Pairing of 7 active spin-½ fermions in an evenly spaced ladder of 6-fold levels: quasi-spin bounds

The model keeps three levels at ε = 0, 1, 2 (in model units), with room for 3, 3, 3 time-reversed pairs. Of the 7 spin-½ fermions, one in level 2 stays unpaired (seniority 1), and its fixed energy 1 is left out. With p_j pairs in level j, and S₊ = Σ S_j₊ creating a pair in any state,
H = 2 p₂ + 4 p₃ − G S₊S₋, G = 0.15.
Bound the lowest energy E in this sector.

Bounds are rounded outwards (lower ones down, upper ones up), and the terms that go into them to the safe side. Gaps come from the printed numbers, unless stated otherwise.

Blocking leaves Ω = 3, 2, 3 places for 3 pairs. The levels are quasi-spins 3/2, 1, 3/2, with S_j₊S_j₋ = p_j(Ω_j − p_j + 1). The Fermi sea p = (3, 0, 0) gives E ≤ 0 − 0.15·(3·1) = −0.45. The total quasi-spin is ≤ 4, so its Casimir gives S₊S₋ ≤ 3·6 = 18 and E ≥ 0 − 0.15·18 = −2.7. The state φ that attains 18 fills each level to 3/8, and has energy (3/8)·16 − 2.7 ≤ 3.3000.

Schur complement. The state φ draws 3 of 8 places without replacement, so its energy variance is (3·5/7)·[56/8 − (16/8)²] ≤ 6.42858. Orthogonal to φ the quasi-spin is ≤ 3, so S₊S₋ ≤ 2·5 and H ≥ 0 − 0.15·10 = −1.5. The lower root of (3.3 − E)(−1.5 − E) = 6.42858 gives E ≥ −2.5913.

Barta. No off-diagonal element of H is positive, so E is at least the least local energy Hψ/ψ of any ψ > 0. With the amplitude Π x_j^p_j on each placement of the 3 pairs, Hψ/ψ = Σ 2ε_j p_j − G[3 + (Σ p_j/x_j)(Σ (Ω_j − p_j) x_j)]. For x = 1, 0.22, 0.13, the five lowest of the 9 fillings p and the highest are
(3, 0, 0): 0 − 0.15·(3 + 3·0.83) ≥ −0.8235
(0, 2, 1): 8 − 0.15·(3 + 16.78322·3.26) ≥ −0.6570
(0, 1, 2): 10 − 0.15·(3 + 19.93007·3.35) ≥ −0.4649
(0, 0, 3): 12 − 0.15·(3 + 23.07693·3.44) ≥ −0.3577
(1, 2, 0): 4 − 0.15·(3 + 10.09091·2.39) ≥ −0.0676
(1, 0, 2): 8 − 0.15·(3 + 16.38462·2.57) ≥ 1.2337
So E ≥ −0.8235.

Pair vibrations (RPA). Close the lowest level, with three pairs and energy 0. Let b = S_j₋/√Ω_j above and S_j₊/√Ω_j below. Then b†b is at most the number of excitations and [b, b†] ≤ 1, so Bogoliubov's sum of squares for true bosons, if stable, still bounds H from below. The modes solve
3/z + 2/(2 − z) + 3/(4 − z) = 1/0.15.
At z = 0.71473 the left side is at most 4.19739 + 1.55610 + 0.91317 < 1/0.15, so this chemical potential is stable, and the root below that is ≤ 0.71473. Its shift from the closed level gives the zero-point energy, so E ≥ 0 − (0.71473 − 0) ≥ −0.7148.

Cauchy–Schwarz. With weights w = 0.71364, 0.16762, 0.11874 of sum 1, S₊S₋ ≤ Σ S_j₊S_j₋/w_j, so H ≥ Σ f_j(p_j) with convex f_j:
f₁ = −(0.15/0.71364) p(4 − p), increments −0.6306, −0.2102, 0.2102
f₂ = 2 p − (0.15/0.16762) p(3 − p), increments 0.2102, 2.0000
f₃ = 4 p − (0.15/0.11874) p(4 − p), increments 0.2102, 2.7367, 5.2633
The 3 smallest increments end at 0.2102 (next: 0.2102) and give p = (3, 0, 0), so E ≥ −0.63058 + 0 + 0 ≥ −0.6306.

The projected BCS state (S₁₊ + 0.11 S₂₊ + 0.054 S₃₊)³|blocked⟩/3! has a squared norm of about 1.10, the t³ coefficient of (1 + t)³ (1 + 0.0121 t)² (1 + 0.002916 t)³. It has ⟨p⟩ ≈ 2.91, 0.0674, 0.0246 and, from unrounded values, Σ 2ε_j⟨p_j⟩ ≤ 0.233067 and ⟨S₊S₋⟩ ≥ 5.682464, so E ≤ 0.233067 − 0.15·5.682464 ≤ −0.61930. Barta's least and greatest local energies Hψ/ψ for a converged ψ > 0 (9 components, 10 ms) give −0.62146 ≤ E ≤ −0.62145, with ⟨p⟩ ≈ 2.90, 0.0695, 0.0257. That upper bound is a gain of 0.17145 on the sea, of which this projected state misses 1.3%.

The column G = 0.15 gives the gap from each lower bound above to −0.62145, as a share of that gain. The other two use their own gains, and retuned, unrounded bounds.
method | G = 0.0375 | G = 0.15 | G = 0.6 | time
Casimir | 6907% | 1212% | 109% | <1 ms
Schur | 15186% | 1149% | 44% | <1 ms
Barta | 179% | 118% | 9.1% | 10 ms
bosons | 3.7% | 54% | 61% | 20 ms
Cauchy–Schwarz | 0.13% | 5.3% | 52% | 30 ms